Bounds on the addition energy of a 12-site piece of the triangular lattice in the Hubbard model

The sites, with one orbital each, lie on a triangular grid:

   1
 2   3   4   5   6   7
       8   9      10
        11  12

The 18 nearest-neighbour bonds are 1–2–…–7, 8–9, 11–12, 1–3, 3–8, 4–8, 4–9, 5–9, 6–10, 7–10, 8–11, 9–11 and 9–12. The Hamiltonian is H = −t Σ hᵢⱼ + U Σ nᵢ↑nᵢ↓, where hᵢⱼ = Σσ (c†ᵢσ cⱼσ + h.c.) hops along a bond. Here t = −1 and U = 12, so energies are in units of |t|.

E(N) is the lowest energy of this finite lattice model with N electrons and any spin. We bound Δ = E(7) + E(5) − 2E(6).

Bounds are rounded outwards (lower ones down, upper ones up). Differences and percentages come from the printed numbers.

The one-electron levels are −2.0524, −1.8583, −1.5451, −1 (three times), −0.6620, 0.3785, 1, 2.0148, 2.1836 and 3.5409, so six free electrons close a shell below a gap of 0.5451.

energy | N = 5 | N = 6 | N = 7 | second difference
free electrons | −9.3665 | −10.9116 | −11.9116 | 0.5451
least interaction energy | 0 | 0 | 0 | 0
best determinant found (upper bounds) | −7.455 | −8.455 | −9.117 | 0.338
Lanczos vector (upper bounds) | −7.525 | −8.509 | −9.260 | 0.233

The Lanczos vectors have spins 3/2, 1 and 1/2. To prove Δ > 0, lower bounds on E(5) and E(7) must add up to more than 2×(−8.509) = −17.018. For each N we minimize ⟨H⟩ over moments for which ⟨A†B⟩ is a positive semidefinite matrix and ⟨A†(Σnᵢ − N)⟩ = 0, averaging over the four permutations of the sites that preserve H, and verify the dual solution in interval arithmetic. For N = 5 and 7 every multiplet has a member with total Sᶻ = ½, so that is fixed too. Rung 0 draws A and B from 1, cᵢσ, nᵢ, nᵢ↑nᵢ↓, cᵢ↑cᵢ↓ and the spins Sᵢ, and each later rung adds a family, all together with adjoints, spin-rotated images and i ↔ j.

rung | added | most moments | seconds | E(5) ≥ | E(6) ≥ | E(7) ≥ | Δ ≥ | Δ ≤
0 | – | 635 | 0.8 | −9.367 | −10.912 | −11.912 | −4.261 | 5.039
1 | nᵢ↓cᵢ↑ on the 12 sites | 913 | 1.5 | −8.578 | −9.622 | −10.565 | −2.125 | 2.459
2 | Sᶻᵢcⱼ↑ + S⁻ᵢcⱼ↓ on the 18 bonds | 2724 | 24 | −7.982 | −8.972 | −9.758 | −0.722 | 1.159

No rung decides the sign of Δ, which the trial states put at 0.233. The last brackets on the three energies are 0.457, 0.463 and 0.498 wide, which makes that on Δ 1.881 wide, or 807% of the trial states' |Δ|.

Rung 2 gives these bounds when it is told less about the sector.

rung 2 with | E(5) ≥ | E(6) ≥ | E(7) ≥ | Δ ≥ | Δ ≤
no condition on Sᶻ | −7.984 | −8.972 | −9.760 | −0.726 | 1.159
only ⟨Σnᵢ⟩ = N | −7.984 | −8.973 | −9.762 | −0.728 | 1.161

These are some of the last rung's uncertified moments, with the symmetry-averaged trial states' in brackets.

moment | N = 5 | N = 6 | N = 7
⟨n₁⟩ | 0.273 (0.575) | 0.541 (0.577) | 0.612 (0.600)
⟨n₃⟩ | 0.509 (0.520) | 0.510 (0.523) | 0.604 (0.594)
⟨n₄⟩ | 0.509 (0.448) | 0.509 (0.450) | 0.587 (0.594)
⟨n₅⟩ | 0.425 (0.420) | 0.426 (0.419) | 0.495 (0.480)
⟨n₆⟩ | 0.460 (0.532) | 0.466 (0.547) | 0.591 (0.617)
⟨n₇⟩ | 0.355 (0.099) | 0.578 (0.600) | 0.631 (0.628)
⟨n₈⟩ | 0.455 (0.438) | 0.456 (0.428) | 0.521 (0.505)
Σ⟨nᵢ↑nᵢ↓⟩ | 0.006 (0.012) | 0.006 (0.010) | 0.017 (0.021)

Around other electron numbers, rung 2 gives:

N | E(N) ≥ | E(N) ≤ | Δ ≥ | trial Δ | Δ ≤
2 | −3.975 | −3.910 | – | – | –
3 | −5.666 | −5.455 | −0.052 | 0.471 | 0.893
4 | −6.987 | −6.529 | −0.590 | 0.078 | 0.994
5 | −7.982 | −7.525 | −0.909 | 0.012 | 0.926
6 | −8.972 | −8.509 | −0.722 | 0.233 | 1.159
7 | −9.758 | −9.260 | −0.422 | 0.754 | 1.750
8 | −9.970 | −9.257 | −0.659 | 0.698 | 2.124
9 | −9.415 | −8.556 | −1.091 | 0.739 | 2.457
10 | −8.233 | −7.116 | – | – | –